Partition function of an Ising spin glass on the truncated tetrahedron

Spins σ = ±1 on sites a to l have H = −ΣJσσ′ over 18 bonds.
J = 1: ab, ac, aj, cd, de, fg, ij, jk, kl
J = −1: bc, bg, dl, ef, fh, hi
J = 3: el, gh, ik
Bound ln Z at kT = 3.

Bounds are rounded outwards (lower ones down, upper ones up), and the gaps between them come from the printed numbers.

As a trial state, keep only the tree aj, bc, bg, cd, ef, el, gh, hi, ij, ik, kl. Correlations multiply along it, with t₁ = tanh(1/3) = 0.3215 and t₃ = tanh(1) = 0.7616, so the other bonds' J⟨σσ⟩ are: ab via jihg, t₁⁴t₃; ac via jihgb, −t₁⁵t₃; de via cbghikl, −t₁⁵t₃³; dl via cbghik, t₁⁵t₃²; fg via elkih, t₁³t₃³; fh via elki, −t₁³t₃²; jk via i, t₁t₃. Gibbs–Bogoliubov adds (t₁t₃ + t₁⁴t₃ − t₁³t₃² − t₁⁵t₃ + t₁³t₃³ + t₁⁵t₃² − t₁⁵t₃³)/T to 12 ln 2 + 8 ln cosh(1/3) + 3 ln cosh(1), so ln Z ≥ 10.137. Retuning the tree's correlations gives 10.172, with ij moving most, to 0.55.

If a random tree contains each bond with probability ρ, then H is the mean of tree models with couplings J/ρ, and convexity bounds ln Z from above. With the two trees
ac, aj, bg, cd, de, el, fh, gh, hi, ik, jk
ab, aj, bc, dl, ef, el, fg, gh, ij, ik, kl
equally likely, ln Z ≤ 12 ln 2 + 7 ln cosh(2/3) + ln cosh(1/3) + 3 ln cosh(1) ≤ 11.127. Weighting all spanning trees by Π|J| makes ρ = |J| times the effective resistance: it runs from about 0.48 on fh to about 0.79 on ik. The unrounded values give 11.251.

Any n sites can hold Σρ ≤ n − 1, and within that limit the best ρ evens out |J|/ρ. Taking the densest part each time, and then contracting it, gives gh, with Σ|J| = 3 for one tree bond; then ik, with Σ|J| = 3 for one tree bond; then el, with Σ|J| = 3 for one tree bond; then de, dl, with Σ|J| = 2 for one tree bond; then fg, fh, with Σ|J| = 2 for one tree bond; then ij, jk, with Σ|J| = 2 for one tree bond; then the rest, with Σ|J| = 9 for five tree bonds. So ln Z ≤ 12 ln 2 + 3 ln cosh(1) + 3 ln cosh(2/3) + 5 ln cosh(3/5) ≤ 11.093, whatever the signs.

Splitting Z by the relative signs of some spins merges them into one, which feels the sum of their fields. Each line bounds one branch's ln Z with its own best ρ, after any constant ΣJσσ′/T among the merged spins.
e = l: field −f + k; 1 + 11 ln 2 + 2 ln cosh(1) + 2 ln cosh(2/3) + 5 ln cosh(8/15) + ln cosh(1/3) ≤ 10.64146
e = −l: field 2d − f − k; −1 + 11 ln 2 + 2 ln cosh(1) + 3 ln cosh(2/3) + 5 ln cosh(3/5) ≤ 8.96531
e = l = j: field a − f + i + 2k; 1 + 10 ln 2 + 3 ln cosh(1) + 2 ln cosh(2/3) + 3 ln cosh(5/9) + ln cosh(1/3) ≤ 10.1433
e = l = −j: field −a − f − i; 1 + 10 ln 2 + 2 ln cosh(1) + ln cosh(2/3) + 5 ln cosh(8/15) + ln cosh(1/3) ≤ 9.7409
e = −l = j: field a + 2d − f + i; −1 + 10 ln 2 + 2 ln cosh(1) + 2 ln cosh(2/3) + 5 ln cosh(3/5) ≤ 8.0647
e = −l = −j: field −a + 2d − f − i − 2k; −1 + 10 ln 2 + 3 ln cosh(1) + 6 ln cosh(2/3) ≤ 8.4778
The table sums Z over these branches and those of further splits, giving each its own retuned tree for the lower bound. The spins are picked greedily for the upper bound, in an untimed search. Gaps are relative to ln Z − 12 ln 2, which by enumeration is 1.998.
spins merged | ln Z ≥ | ln Z ≤ | gap | time
el | 10.171 | 10.813 | 32% | 0.1 s
elj | 10.203 | 10.828 | 31% | 0.2 s
eljh | 10.222 | 10.724 | 25% | 0.3 s
eljhf | 10.232 | 10.554 | 16% | 0.5 s
eljhfb | 10.285 | 10.449 | 8.2% | 0.7 s
eljhfbc | 10.308 | 10.336 | 1.4% | 0.5 s
eljhfbci | 10.316 | 10.317 | 0.050% | 0.2 s

Of four rings of 3 bonds, abc, del and fgh are frustrated. Enumeration gives the levels −18 (×4), −16 (×18), −14 (×46), −12 (×100), … and ln Z = 10.316. Bethe's choice ρ = 1 gives 10.437, which the bounds already show to be too high. At other temperatures, without branching, ln Z is bounded as follows.
T | tree ≥ | exact | reweighted ≤
12 | 8.44 | 8.46 | 8.51
6 | 8.80 | 8.87 | 9.07
3/2 | 14.50 | 14.72 | 17.39
3/4 | 25.60 | 25.71 | 32.75